Sums of squares for a spin-½ chain with ZZZ, XX and YY terms

Each site n ∈ ℤ has a spin ½, with Pauli matrices Xₙ, Yₙ, Zₙ, and

H = Σₙ [ZₙZₙ₊₁Zₙ₊₂ + 0.25 XₙXₙ₊₁ + YₙYₙ₊₁].

Bound the ground-state energy per site, e, by writing H as a constant plus squares.

Bounds are rounded outwards (lower ones down, upper ones up), but values after ≈ are rounded to the nearest. Gaps come from the printed numbers.

Term by term, e ≥ −2.25. Anticommuting terms do better: (Z₁Z₂Z₃ + Y₃Y₄)² = 2, which leaves 0.25X₁X₂, so e ≥ −√2 − 0.25 ≥ −1.665.

A square A†A has a nonnegative mean, and a Pauli string's lies in [−1, 1]. Write ≃ for equality once summed over translates.
A = 12 − Z₂ + 2X₁X₂ + 8Y₁Y₂ + 2Z₂Z₃ + 8Z₂Z₃Z₄ has A†A = 281 − 24Z₂ − 4Z₃ + 32Z₄ + 48X₁X₂ + 192Y₁Y₂ − 32Z₁Z₂ + 48Z₂Z₃ − 16Z₃Z₄ + 192Z₂Z₃Z₄ ≃ 281 + 4Z₁ + 48X₁X₂ + 192Y₁Y₂ + 192Z₁Z₂Z₃.
The summand of H is then ≃ (1/192) A†A − 281/192 − (1/48) Z₁, so e ≥ −281/192 − 1/48 = −95/64 ≈ −1.4844.

Matrix-product states of bond dimension χ give e ≤ −1.295 (χ = 2), −1.313 (χ = 4), −1.322 (χ = 8), −1.324 (χ = 16) and −1.325 (χ = 32). The best product state found has −1.000, which puts the correlation energy at about 0.325. Gaps to −1.325 below are fractions of that.

A semidefinite program finds the best squares built from all strings, of limited length, in a window of sites, with leftover terms of H bounded by their size:

most factors | most sites spanned | window | strings | e ≥ | gap | time
1 | 1 | 4 | 13 | −2.25 | 285% | 0.02 s
1 | 1 | 12 | 37 | −2.25 | 285% | 0.02 s
2 | 2 | 4 | 40 | −1.466 | 43% | 0.03 s
2 | 2 | 10 | 112 | −1.428 | 32% | 0.1 s
2 | 3 | 6 | 100 | −1.448 | 38% | 0.1 s
3 | 3 | 4 | 112 | −1.454 | 40% | 0.09 s
3 | 3 | 6 | 208 | −1.446 | 37% | 0.5 s
2 | 3 | 10 | 184 | −1.410 | 26% | 0.5 s
3 | 3 | 8 | 304 | −1.387 | 19% | 3 s
3 | 4 | 6 | 397 | −1.446 | 37% | 2 s

So −1.387 ≤ e ≤ −1.325. The lower bound comes from the row (3, 3, 8), by a separate certificate that is not printed. The row (2, 3, 10) falls from −1.410 to −1.434 when the squares may not use Zₙ anywhere, −1.429 without ZₙZₙ₊₁, −1.419 without YₙXₙ₊₁, −1.419 without XₙYₙ₊₁, −1.414 without ZₙXₙ₊₁, −1.414 without XₙZₙ₊₁, −1.413 without YₙZₙ₊₁ and −1.413 without ZₙYₙ₊₁. Other strings, which it uses no more than these, were not tested.

uncertified mean | best row's optimum | trial state
ZₙZₙ₊₁Zₙ₊₂ | −0.691 | −0.655
XₙXₙ₊₁ | −0.259 | −0.279
YₙYₙ₊₁ | −0.630 | −0.601
Zₙ | 0.244 | 0.269